Two-electron density-matrix bounds for diboron dioxide (OBBO) with B1–B2 at 2 Å, (10e, 10o)

The model geometry is linear, with these bond lengths in Å: B1–O1, B2–O2 1.20; B1–B2 1.65. From there B1–B2 is set to 2 Å, the pieces moving rigidly. H is the Coulomb Hamiltonian of 10 electrons in the 10 natural orbitals of a ¹Ag CASSCF/def2-SVP solution, with 8 inner orbitals (4 ag, 4 b₁u) kept full. This finite model is defined by its integrals in double precision, and its lower bounds say nothing about the continuum.

Orbitals (D2h labels; main atomic weights):
1 (ag): σ(B1–B2); B 2s 53%, B 2p 47%
2 (b₂u), 3 (b₃u): π(B–O, B–B); O 2p 71%, B 2p 28%
4 (b₂g), 5 (b₃g): π(B–O); O 2p 77%, B 2p 22%
6 (b₂u), 7 (b₃u): mixed π; B 2p 66%, O 2p 26%
8 (b₂g), 9 (b₃g): π*(B–O, B–B); B 2p 70%, O 2p 20%, non-valence 10%
10 (b₁u): σ*(B1–B2); B 2s 73%, B 2p 25%

The determinant Φ with occupations |2222200000⟩ lies at −198.9928 hartree. E is H's lowest singlet eigenvalue, in millihartree (mEh) from there, and −E will be called the correlation energy. How closely does each positivity condition bound E, and what does it forbid?

Energy bounds are rounded outwards (lower ones down, upper ones up). The gaps and percentages that follow come from the printed numbers, and are rounded down where marked ≥.

⟨H⟩ is linear in the one- and two-electron density matrices (the moments), so its minimum under conditions that every state obeys is a lower bound, here certified in interval arithmetic. The minimizing moments are called the optimum. With annihilators a, occupations n = a†a and their total N, ⟨B†B⟩ ≥ 0 for any linear combination B of monomials aa (D), a†a† (Q) or a†a (G). For aaa (T1) or a†aa (T2), the three-electron terms cancel in ⟨B†B + BB†⟩ ≥ 0. The moments are spin-invariant, and obey the sum rules ⟨X(N − 10)⟩ = ⟨XS_z⟩ = 0 for X = 1 or a†a. So the 10 electrons form 15 singlet and 30 triplet pairs, as do the 10 holes. The 443 distinct moments fill blocks of these sizes.
operators | Ag | B₁g | B₂g | B₃g | Au | B₁u | B₂u | B₃u
D, Q, spin 0 | 14 | 8 | 4 | 4 | 8 | 9 | 4 | 4
D, Q, spin 1 | 4 | 8 | 4 | 4 | 8 | 9 | 4 | 4
G, spin 0 | 18 | 16 | 8 | 8 | 16 | 18 | 8 | 8
G, spin 1 | 18 | 16 | 8 | 8 | 16 | 18 | 8 | 8
T1, spin 1/2 | 33 | 32 | 50 | 50 | 32 | 33 | 50 | 50
T1, spin 3/2 | 12 | 16 | 16 | 16 | 16 | 12 | 16 | 16
T2, spin 1/2 | 100 | 96 | 152 | 152 | 96 | 100 | 152 | 152
T2, spin 3/2 | 45 | 48 | 66 | 66 | 48 | 45 | 66 | 66

H couples Φ by V = 129 mEh to a function with occupations |0222200002⟩ that lies Δ = 995 above it, so those two alone reach about Δ/2 − √(V² + Δ²/4) = −16. Full CI (2,584 ¹Ag functions) gives a state Ψ with the leading weights |2222200000⟩ 0.893, |0222200002⟩ 0.014, |2211201100⟩ 0.011, |2122110010⟩ 0.011, |2221111000⟩ 0.0061, |2112211000⟩ 0.0055 and occupations 1.963, 1.954, 1.954, 1.952, 1.952, 0.054, 0.054, 0.041, 0.041, 0.036. Ψ proves E ≤ −167.952 and is numerically exact, so a lower bound's gap to that is its own slack. Among cheaper upper bounds, CISD (62 functions) gives −153.3, CISDT (282 functions) gives −155.3 and CISDTQ (900 functions) gives −167.28.

In the ladder, Pauli caps each spin orbital at one electron. An eigenvalue is the least value of a condition's mean square over B with coefficients of norm 1, and the last column has those below −10⁻⁵ of the next two conditions, at each optimum.
conditions | E ≥ | gap | gap over −E | seconds | eigenvalues
D | −10014 | 9846.048 | 5862% | 0.07 | Q −1.5, G −10
D+Pauli | −8048 | 7880.048 | 4692% | 0.07 | Q −1.0, G −6.9
DQ | −3477 | 3309.048 | 1970% | 0.08 | G −4.0, T1 −0.50
DG | −188.5 | 20.548 | 12% | 0.1 | Q −0.042, T1 −0.040
DQG | −182.39 | 14.438 | 8.6% | 0.2 | T1 −0.010, T2 −0.016
DQG+T1 | −173.32 | 5.368 | 3.2% | 0.4 | T2 −0.0022
DQG+T2 | −169.259 | 1.307 | 0.78% | 2.6 | –
DQG+T1+T2 | −169.259 | 1.307 | 0.78% | 3.7 | –

D alone lets orbital 4 [π(B–O)] hold 2.11 electrons, and Pauli closes 20% of the D gap.

The D+Pauli optimum violates Q, for example on orbital 4 [π(B–O)]. For B = a†₄↑a†₄↓, B†B = (1−n₄↑)(1−n₄↓) = 1 − n₄↑ − n₄↓ + n₄↑n₄↓ has the mean 0.007 in Ψ, but −0.680 in that optimum. In all, Q closes 58% of the D+Pauli gap. Imposing this inequality alone gains next to nothing.

The DQ optimum violates G, for example on orbitals 6, 7 [mixed π] and 8, 9 [π*(B–O, B–B)]. Take B₁ = a†₇↑a₈↓ and B₂ = a†₆↑a₉↓.
rounded mean of | Ψ | DQ
B₁†B₁ = (1−n₇↑)n₈↓ = n₈↓ − n₇↑n₈↓ | 0.014 | −0.136
B₂†B₂ = (1−n₆↑)n₉↓ = n₉↓ − n₆↑n₉↓ | 0.014 | −0.136
B₁†B₂ = a†₈↓a₇↑a†₆↑a₉↓ = −a†₆↑a†₈↓a₉↓a₇↑ | 0.002 | −0.969
The last column's −0.136 for B₁ is already impossible, and the cross term makes it worse. For B = B₁ + B₂, ⟨B†B⟩ = −0.136 − 0.136 − 2×0.969 = −2.210, against 0.032 in Ψ. In all, G closes 99.6% of the DQ gap. Imposing this 2×2 block alone gains next to nothing. All of G on these 4 orbitals gives E ≥ −3461, or 0.5% of the gain from G.

The DG optimum violates Q, for example on orbitals 1 [σ(B1–B2)], 6 [mixed π] and 10 [σ*(B1–B2)]. Take B₁ = a†₁₀↑a†₁₀↓, B₂ = a†₆↑a†₆↓ and B₃ = a†₁↑a†₁↓.
rounded mean of | Ψ | DG
B₁†B₁ = (1−n₁₀↑)(1−n₁₀↓) = 1 − n₁₀↑ − n₁₀↓ + n₁₀↑n₁₀↓ | 0.980 | 0.977
B₂†B₂ = (1−n₆↑)(1−n₆↓) = 1 − n₆↑ − n₆↓ + n₆↑n₆↓ | 0.956 | 0.958
B₃†B₃ = (1−n₁↑)(1−n₁↓) = 1 − n₁↑ − n₁↓ + n₁↑n₁↓ | 0.017 | 0.022
B₁†B₂ = a₁₀↓a₁₀↑a†₆↑a†₆↓ = a†₆↑a†₆↓a₁₀↓a₁₀↑ | 0.002 | 0.015
B₁†B₃ = a₁₀↓a₁₀↑a†₁↑a†₁↓ = a†₁↑a†₁↓a₁₀↓a₁₀↑ | −0.125 | −0.134
B₂†B₃ = a₆↓a₆↑a†₁↑a†₁↓ = a†₁↑a†₁↓a₆↓a₆↑ | −0.016 | −0.105
For B = B₁ + B₂ + 7B₃, the last column gives ⟨B†B⟩ = 0.977 + 0.958 + 49×0.022 + 2×0.015 − 14×0.134 − 14×0.105 = −0.303, against 0.799 in Ψ. In all, Q closes 30% of the DG gap. Imposing this 3×3 block alone gives E ≥ −187.86, or 10% of the gain from Q. All of Q on these 3 orbitals gives E ≥ −187.86, or 10% of that gain.

The DQG optimum violates T1, for example on orbitals 1 [σ(B1–B2)], 7 [mixed π] and 10 [σ*(B1–B2)]. For B = a₁₀↓a₇↑a₁↑ (braces are anticommutators), {B†, B} = n₁↑n₇↑n₁₀↓ + (1−n₁↑)(1−n₇↑)(1−n₁₀↓) = 1 − n₁↑ − n₇↑ − n₁₀↓ + n₁↑n₇↑ + n₁↑n₁₀↓ + n₇↑n₁₀↓ has the mean 0.001 in Ψ, but −0.004 in that optimum. In all, T1 closes 63% of the DQG gap. Imposing this inequality alone gives E ≥ −182.21, or 2.0% of the gain from T1. All of T1 on these 3 orbitals gives E ≥ −182.03, or 4.0% of that gain.

The DQG optimum violates T2, for example on orbitals 1 [σ(B1–B2)], 4 [π(B–O)], 7 [mixed π] and 10 [σ*(B1–B2)]. Take B₁ = a†₄↓a₇↑a₁↑ and B₂ = a†₁↓a₁₀↑a₁↑.
rounded mean of | Ψ | DQG
{B₁†, B₁} = n₁↑(1−n₄↓)n₇↑ + (1−n₁↑)n₄↓(1−n₇↑) = n₄↓ − n₁↑n₄↓ + n₁↑n₇↑ − n₄↓n₇↑ | 0.025 | 0.018
{B₂†, B₂} = n₁↑(1−n₁↓)n₁₀↑ + (1−n₁↑)n₁↓(1−n₁₀↑) | 0.002 | 0.000
{B₁†, B₂} = −[n₁↑ + (1−n₁↑)]a†₁↓a†₇↑a₁₀↑a₄↓ = −a†₁↓a†₇↑a₁₀↑a₄↓ | 0.005 | 0.011
In the last column B₂ has a mean square of about zero, which by Cauchy–Schwarz leaves no room for such a cross term. For B = B₁ − 2B₂, ⟨B†B + BB†⟩ = 0.018 + 4×0.000 − 4×0.011 = −0.026, against 0.013 in Ψ. In all, T2 closes 91% of the DQG gap. Imposing this 2×2 block alone gives E ≥ −181.75, or 4.9% of the gain from T2. All of T2 on these 4 orbitals gives E ≥ −181.20, or 9.1% of that gain.

T2 closes 76% of the DQG+T1 gap. Its eigenvalue −0.0022 at that optimum belongs to B = 0.31 a†₇↑a₈↑a₄↑ − 0.24 n₈↑a₃↑ − 0.24 n₇↑a₃↑ + 0.23 a†₈↑a₇↑a₄↑ + 0.21 a†₆↑a₇↑a₂↑ + …

The optima's moments, here and above, are uncertified. In this selection, n with no arrow counts both spins, and S is an orbital's spin.
rounded mean of | Ψ | DQG+T1+T2 | DQG+T1 | DQG | DQ
n₁ | 1.963 | 1.963 | 1.960 | 1.952 | 1.000
n₂, n₃ | 1.954 | 1.953 | 1.951 | 1.949 | 1.000
n₄, n₅ | 1.952 | 1.950 | 1.947 | 1.944 | 1.000
n₆, n₇ | 0.054 | 0.055 | 0.060 | 0.063 | 1.000
n₈, n₉ | 0.041 | 0.042 | 0.043 | 0.045 | 1.000
n₁₀ | 0.036 | 0.036 | 0.039 | 0.048 | 1.000
a†₁₀↑a†₁₀↓a₁↓a₁↑ | −0.125 | −0.125 | −0.124 | −0.133 | 0.000
a†₇↑a†₇↓a₄↓a₄↑ | −0.064 | −0.064 | −0.062 | −0.075 | 0.000
a†₆↑a†₆↓a₂↓a₂↑ | −0.061 | −0.062 | −0.066 | −0.064 | 0.000
S₂·S₅ | −0.009 | −0.010 | −0.009 | −0.008 | 0.152
S₂·S₆ | −0.008 | −0.008 | −0.008 | −0.007 | 0.000

So −169.259 ≤ E ≤ −167.952. CISD provably holds at least 153.3/182.39 ≥ 84.0% of the correlation energy by DQG, and 153.3/169.259 ≥ 90.5% by DQG+T1+T2.